Error bounds on the electron repulsion of nitroethylene

Nitroethylene, C₂H₃NO₂, is the planar all-trans zigzag CH₂–CH(NO₂), numbered 1 to 2 in that order, with N3(O4, O5) on C2. Its chain bonds lie in the yz plane at ±30° to +y, with the even atoms towards +z, and all its angles are 120°, with the zigzag continued by the NO₂ on C2. It has C1–C2 = 1.33, C2–N3 = 1.45, N3–O4 = 1.23 and C–H = 1.09 Å. Ĥ is the Coulomb Hamiltonian of 6 π electrons (32 more are frozen) in 5 orbitals: π₁² π₂² π₃² of Hartree–Fock (RHF) in cc-pVDZ, and the 2 virtual π combinations closest to the STO-3G space. Its rounded integrals define a finite-basis problem, not the continuum one. Energies are in mEh, with totals counted from E(RHF) = −281.519 Eh. The Fock levels are π₁ −714 (53% on N3), π₂ −441 (53% on O5), π₃ −435 (46% on C2), π₄ 111 (31% on N3) and π₅ 276 (40% on C2). Percentages are uncertified weights of orbitals on atoms and, below, of vectors in excitations i → a of the RHF determinant (only the largest are listed).

ψ is the lowest of 50 ¹A′ states (in Cs), and A is the electron repulsion, Σ1/r_ij over pairs of the 6 active electrons (in Eh). Operators are projected on these states. Atomic orbitals are the valence STO-3G functions, projected on the active orbitals and Löwdin-orthogonalized. Enclose ⟨A⟩ in ψ from the means E, a and standard deviations σ, Δ of Ĥ, A in trial states φ: the normalized Møller–Plesset wavefunctions through a given order. A sharp floor under the second level may be used. Bounds are rounded outwards. Widths are taken from the printed bounds; other table entries, intermediate steps and diagnostics use unrounded values.

As an exception, ratios quoted in the text come from the printed numbers. Bounds on sin θ are rounded up, and the worst-case cos θ down.

On the ¹A′ states, verified factorizations give A₋ = 4.15 ≤ A ≤ A₊ = 6.42. The determinant's Δ² = 0.383² is 22% π₃ → π₄, 19% π₁ → π₄ and 9.6% π₃ → π₅, and its σ² = 239² is 22% π₂² → π₄², 16% π₃² → π₅² and 15% π₁² → π₄². The second ¹A′ level (39% π₂ → π₄), rounded down, is β = 231. A verified Cholesky factorization of Ĥ − β plus a rank-one term proves that only ψ lies below it (this step needs the whole matrix, and is not timed below).

Write ψ = φ cos θ + χ sin θ, with χ ⊥ φ. Any admixture of levels above β adds to the spread of φ's energy, so (Temple, Eckart) tan θ ≤ σ/(β − E), which for order 1 is 93.76/(231 + 56.2): at worst, sin θ = 0.3104 and cos θ = 0.9506. If B ⪰ 0 has mean b in φ, Cauchy–Schwarz gives ⟨B⟩ ≥ ⟨ψ|B|φ⟩²/b ≥ (b cos θ − Δ sin θ)²/b for a positive bracket (Weinhold). Here a = 4.612 and Δ = 0.3212. For B = A − 4.15 the bracket is 0.462×0.9506 − 0.3212×0.3104 = 0.339, so ⟨A⟩ ≥ 4.15 + 0.339²/0.462 ≈ 4.39. For B = 6.42 − A the bracket is 1.808×0.9506 − 0.3212×0.3104 = 1.619, so ⟨A⟩ ≤ 6.42 − 1.619²/1.808 ≈ 5.0.

The same steps for each trial state, with the milliseconds taken to find it, give:
φ | dimension | ms | E | σ | a | Δ | sin θ ≤ | lower | upper
RHF | 1 | <0.1 | 0.0 | 239 | 4.683 | 0.383 | 0.720 | 4.16 | 5.93
order 1 | 28 | 0.2 | −56.2 | 93.8 | 4.612 | 0.321 | 0.311 | 4.39 | 4.97
order 2 | 50 | 0.3 | −65.9 | 46.5 | 4.588 | 0.302 | 0.155 | 4.49 | 4.73
order 3 | 50 | 0.4 | −68.4 | 24.3 | 4.577 | 0.292 | 0.0810 | 4.52 | 4.64
order 4 | 50 | 0.5 | −69.0 | 12.7 | 4.572 | 0.288 | 0.0425 | 4.547 | 4.600
order 6 | 50 | 0.6 | −69.2 | 3.44 | 4.569 | 0.285 | 0.0115 | 4.562 | 4.577
order 8 | 50 | 0.8 | −69.2 | 0.876 | 4.5694 | 0.284 | 0.00292 | 4.5677 | 4.5712

The RHF value, 4.68309, is first excluded by order 3, and order 8 proves that correlation in this space lowers ⟨A⟩ by 0.1118 to 0.1154 Eh. The width at order 8 is 3.1% of 0.113, the distance from RHF's 4.683 to the uncertified true 4.570.

Diagonalization (uncertified) gives E₀ = −69.18 and ⟨A⟩ = 4.56970, and locates the slack. For some of the trial states, the table compares the bound on sin θ that an exact E₀ would allow with the true value, and then shows what the error χ is made of and how much it changes ⟨A⟩:
φ | E − E₀ | Eckart's √((E − E₀)/(β − E₀)) | true sin θ | χ | unsigned cosine of χ and (A − a)φ | linear term, sin 2θ ⟨χ, Aφ⟩ | ⟨A⟩ − a
order 1 | 13 | 0.21 | 0.15 | 59% doubles | 0.48 | −0.046 | −0.042
order 2 | 3.3 | 0.11 | 0.079 | 44% doubles | 0.42 | −0.020 | −0.019
order 3 | 0.83 | 0.053 | 0.039 | 42% doubles | 0.34 | −0.0078 | −0.0075
order 4 | 0.21 | 0.027 | 0.019 | 45% doubles | 0.22 | −0.0024 | −0.0024
order 6 | 0.014 | 0.0068 | 0.0044 | 48% doubles | 0.13 | 0.00033 | 0.00033

At order 2, the bound on sin θ is 2.0 times the truth: it allows for an error only 300 above E₀, while the root-mean-square excitation is 590.

With order 8's sin θ ≤ 0.00292, other observables are bounded too:
observable | range | RHF | a | Δ | lower | upper
double occupancy of C2, n↑n↓ in its atomic π orbital | [0, 1] | 0.3041 | 0.2040 | 0.403 | 0.2016 | 0.2065
dipole moment μ_y, Σqy over all charges q, about the centre of nuclear charge (in D) | [−23.8, 21.8] | −4.634 | −3.809 | 4.59 | −3.837 | −3.782

Varying C2–N3, with new orbitals, order 8 gives:
C2–N3 | β − E | σ | sin θ ≤ | range | a | Δ | lower | upper
1.30 Å | 268 | 0.940 | 0.00351 | [4.25, 6.43] | 4.6919 | 0.317 | 4.6896 | 4.6942
1.45 Å | 300 | 0.876 | 0.00292 | [4.15, 6.42] | 4.5694 | 0.284 | 4.5677 | 4.5712
1.60 Å | 323 | 0.803 | 0.00249 | [4.06, 6.42] | 4.4670 | 0.258 | 4.4656 | 4.4683
1.70 Å | 333 | 0.760 | 0.00229 | [4, 6.42] | 4.4066 | 0.245 | 4.4054 | 4.4078

So ⟨A⟩ falls at each step from 1.30 Å to 1.70 Å.